From D towards DQG, one inequality at a time: the thioformaldehyde radical cation (H₂CS⁺) with C–S at 1.9 Å, (7e, 6o)

The model geometry is planar C2v, with these bond lengths in Å: C–S 1.59; each C–H 1.11. Angle: H1–C–H2 118°. From there C–S is set to 1.9 Å, the pieces moving rigidly. H is the Coulomb Hamiltonian of 7 electrons in the 6 natural orbitals of a ²B₂ CASSCF/cc-pVDZ solution, with 8 inner orbitals (5 a₁, 1 b₁, 2 b₂) kept full. This finite model is defined by its integrals in double precision, and its lower bounds say nothing about the continuum.

Orbitals (C2v labels; main atomic weights):
1 (a₁): S 3s
2 (a₁): σ(C–S); S 3p 53%, C 2p 36%
3 (b₁): π(C–S); S 3p 71%, C 2p 28%
4 (b₂): S 3p
5 (b₁): π*(C–S); C 2p 69%, S 3p 28%
6 (a₁): σ*(C–S); S 3p 43%, C 2p 34%

The determinant Φ with occupations |222100⟩ and unpaired spins up lies at −436.1707 hartree. E is H's lowest doublet eigenvalue, in millihartree (mEh) from there, and −E will be called the correlation energy. Starting from the D lower bound, how much does each short violated inequality of type Q or G buy?

Energy bounds are rounded outwards (lower ones down, upper ones up). The gaps and percentages that follow come from the printed numbers.

⟨H⟩ is linear in the one- and two-electron density matrices (the moments), so its minimum under conditions that every state obeys is a lower bound, here certified in interval arithmetic. The minimizing moments are called the optimum. With annihilators a, occupations n = a†a and their total N, ⟨B†B⟩ ≥ 0 for any linear combination B of monomials aa (D), a†a† (Q) or a†a (G). With S_z = S = 1/2, the sum rules are ⟨X(N↑ − 4)⟩ = ⟨X(N↓ − 3)⟩ = ⟨XS₊⟩ = 0 for X = 1 or a†a.

Full CI (49 ²B₂ functions) gives a state Ψ with the leading weights |222100⟩ 0.897, |220120⟩ 0.038, |211111⟩ 0.024, |221110⟩ 0.020, |202102⟩ 0.011, |210121⟩ 0.0021 and occupations 1.996, 1.944, 1.871, 1.000, 0.131, 0.058. Ψ proves E ≤ −79.68 and is numerically exact, so a lower bound's gap to that is its own slack. D gives E ≥ −2821.4, a gap of 3441% of the correlation energy, and DQG gives E ≥ −84.62 (6.2%, in 0.1 s). Each step below finds a few monomials that expose a violation in the last optimum, imposes the condition on all their combinations (a small block of its matrix), and minimizes again. Progress is given as a share of the way from D to DQG. Moments are uncertified, and those of the D optimum include the occupations 3.197, 3.355, 0.026, 0.014, 0.018, 0.391.

Step 1. The optimum violates G on orbitals 1 [S 3s] and 2 [σ(C–S)]. For B = a†₂↑a₁↑, B†B = n₁↑(1−n₂↑) = n₁↑ − n₁↑n₂↑ has the mean 0.028 in Ψ, but −3.463 in that optimum. Then E ≥ −2366.4, up by 455.0, and 17% of the way.

Step 2. The optimum violates G on orbitals 1 [S 3s] and 2 [σ(C–S)]. For B = a†₁↑a₂↓, B†B = (1−n₁↑)n₂↓ = n₂↓ − n₁↑n₂↓ has the mean 0.001 in Ψ, but −2.286 in that optimum. Then E ≥ −2204.1, up by 162.3, and 23% of the way.

Step 3. The optimum violates G on orbitals 1 [S 3s] and 2 [σ(C–S)]. Take B₁ = a†₁↑a₂↓ and B₂ = a†₂↑a₁↓.
rounded mean of | Ψ | after step 2
B₁†B₁ = (1−n₁↑)n₂↓ = n₂↓ − n₁↑n₂↓ | 0.001 | 0.000
B₂†B₂ = n₁↓(1−n₂↑) = n₁↓ − n₁↓n₂↑ | 0.028 | −0.299
B₁†B₂ = a†₂↓a₁↑a†₂↑a₁↓ = −a†₂↑a†₂↓a₁↓a₁↑ | −0.003 | 1.678
The last column's −0.299 for B₂ is already impossible, and the cross term makes it worse. For B = B₁ − B₂, ⟨B†B⟩ = 0.000 − 0.299 − 2×1.678 = −3.655, against 0.035 in Ψ. Then E ≥ −1999.3, up by 204.8, and 30% of the way.

Step 4. The optimum violates G on orbitals 1 [S 3s] and 3 [π(C–S)]. For B = a†₁↑a₃↑, B†B = (1−n₁↑)n₃↑ = n₃↑ − n₁↑n₃↑ has the mean 0.001 in Ψ, but −1.585 in that optimum. Then E ≥ −1921.3, up by 78.0, and 33% of the way.

Step 5. The optimum violates G on orbitals 1 [S 3s] and 4 [S 3p]. For B = a†₁↑a₄↑, B†B = (1−n₁↑)n₄↑ = n₄↑ − n₁↑n₄↑ has the mean 0.002 in Ψ, but −0.943 in that optimum. Then E ≥ −1896.8, up by 24.5, and 34% of the way.

Step 6. The optimum violates G on orbitals 1 [S 3s] and 2 [σ(C–S)]. For B = a†₁↓a₂↓, B†B = (1−n₁↓)n₂↓ = n₂↓ − n₁↓n₂↓ has the mean 0.003 in Ψ, but −0.815 in that optimum. Then E ≥ −1813.5, up by 83.3, and 37% of the way.

Step 7. The optimum violates G on orbitals 1 [S 3s] and 5 [π*(C–S)]. For B = a†₁↑a₅↑, B†B = (1−n₁↑)n₅↑ = n₅↑ − n₁↑n₅↑ has the mean 0.001 in Ψ, but −1.242 in that optimum. Then E ≥ −1752.7, up by 60.8, and 39% of the way.

Step 8. The optimum violates G on orbitals 1 [S 3s], 2 [σ(C–S)] and 6 [σ*(C–S)]. Take B₁ = a†₂↑a₁↑ and B₂ = a†₆↑a₁↑.
rounded mean of | Ψ | after step 7
B₁†B₁ = n₁↑(1−n₂↑) = n₁↑ − n₁↑n₂↑ | 0.028 | 0.000
B₂†B₂ = n₁↑(1−n₆↑) = n₁↑ − n₁↑n₆↑ | 0.969 | −0.407
B₁†B₂ = −n₁↑a†₆↑a₂↑ | 0.021 | −1.571
The last column's −0.407 for B₂ is already impossible, and the cross term makes it worse. For B = B₁ + B₂, ⟨B†B⟩ = 0.000 − 0.407 − 2×1.571 = −3.549, against 1.039 in Ψ. Then E ≥ −1674.0, up by 78.7, and 42% of the way.

Step 9. The optimum violates G on orbitals 1 [S 3s] and 3 [π(C–S)]. Take B₁ = a†₁↑a₃↑ and B₂ = a†₃↓a₁↓.
rounded mean of | Ψ | after step 8
B₁†B₁ = (1−n₁↑)n₃↑ = n₃↑ − n₁↑n₃↑ | 0.001 | 0.000
B₂†B₂ = n₁↓(1−n₃↓) = n₁↓ − n₁↓n₃↓ | 0.073 | −0.081
B₁†B₂ = a†₃↑a₁↑a†₃↓a₁↓ = a†₃↑a†₃↓a₁↓a₁↑ | 0.004 | −1.155
The last column's −0.081 for B₂ is already impossible, and the cross term makes it worse. For B = B₁ + B₂, ⟨B†B⟩ = 0.000 − 0.081 − 2×1.155 = −2.391, against 0.082 in Ψ. Then E ≥ −1643.9, up by 30.1, and 43% of the way.

Step 10. The optimum violates G on orbitals 1 [S 3s], 2 [σ(C–S)], 3 [π(C–S)] and 5 [π*(C–S)]. Take B₁ = a†₁↑a₃↑ and B₂ = a†₂↓a₅↓.
rounded mean of | Ψ | after step 9
B₁†B₁ = (1−n₁↑)n₃↑ = n₃↑ − n₁↑n₃↑ | 0.001 | 0.005
B₂†B₂ = (1−n₂↓)n₅↓ = n₅↓ − n₂↓n₅↓ | 0.008 | −0.105
B₁†B₂ = a†₃↑a₁↑a†₂↓a₅↓ = −a†₂↓a†₃↑a₅↓a₁↑ | 0.001 | 1.346
The last column's −0.105 for B₂ is already impossible, and the cross term makes it worse. For B = B₁ − B₂, ⟨B†B⟩ = 0.005 − 0.105 − 2×1.346 = −2.792, against 0.007 in Ψ. Then E ≥ −1609.1, up by 34.8, and 44% of the way.

Some later steps, taken in the same way:
step | type | the block's lowest eigenvalue | E ≥ | of the way | gap over −E
15 | G | −0.63 | −1522.3 | 47% | 1811%
20 | G | −0.45 | −1436.6 | 51% | 1703%
30 | G | −0.67 | −1214.2 | 59% | 1424%
40 | Q | −0.31 | −1054.4 | 65% | 1223%

At step 10, withdrawing the block of step 1, 2, 3, 4, 5, 6, 7, 8, 9 or 10 would cost under 0.1, under 0.1, 123.5, under 0.1, 145.0, 182.5, 129.2, 82.7, 49.9 or 34.8 mEh. After step 40, the whole matrices still have an eigenvalue of −0.74 in Q and −2.3 in G.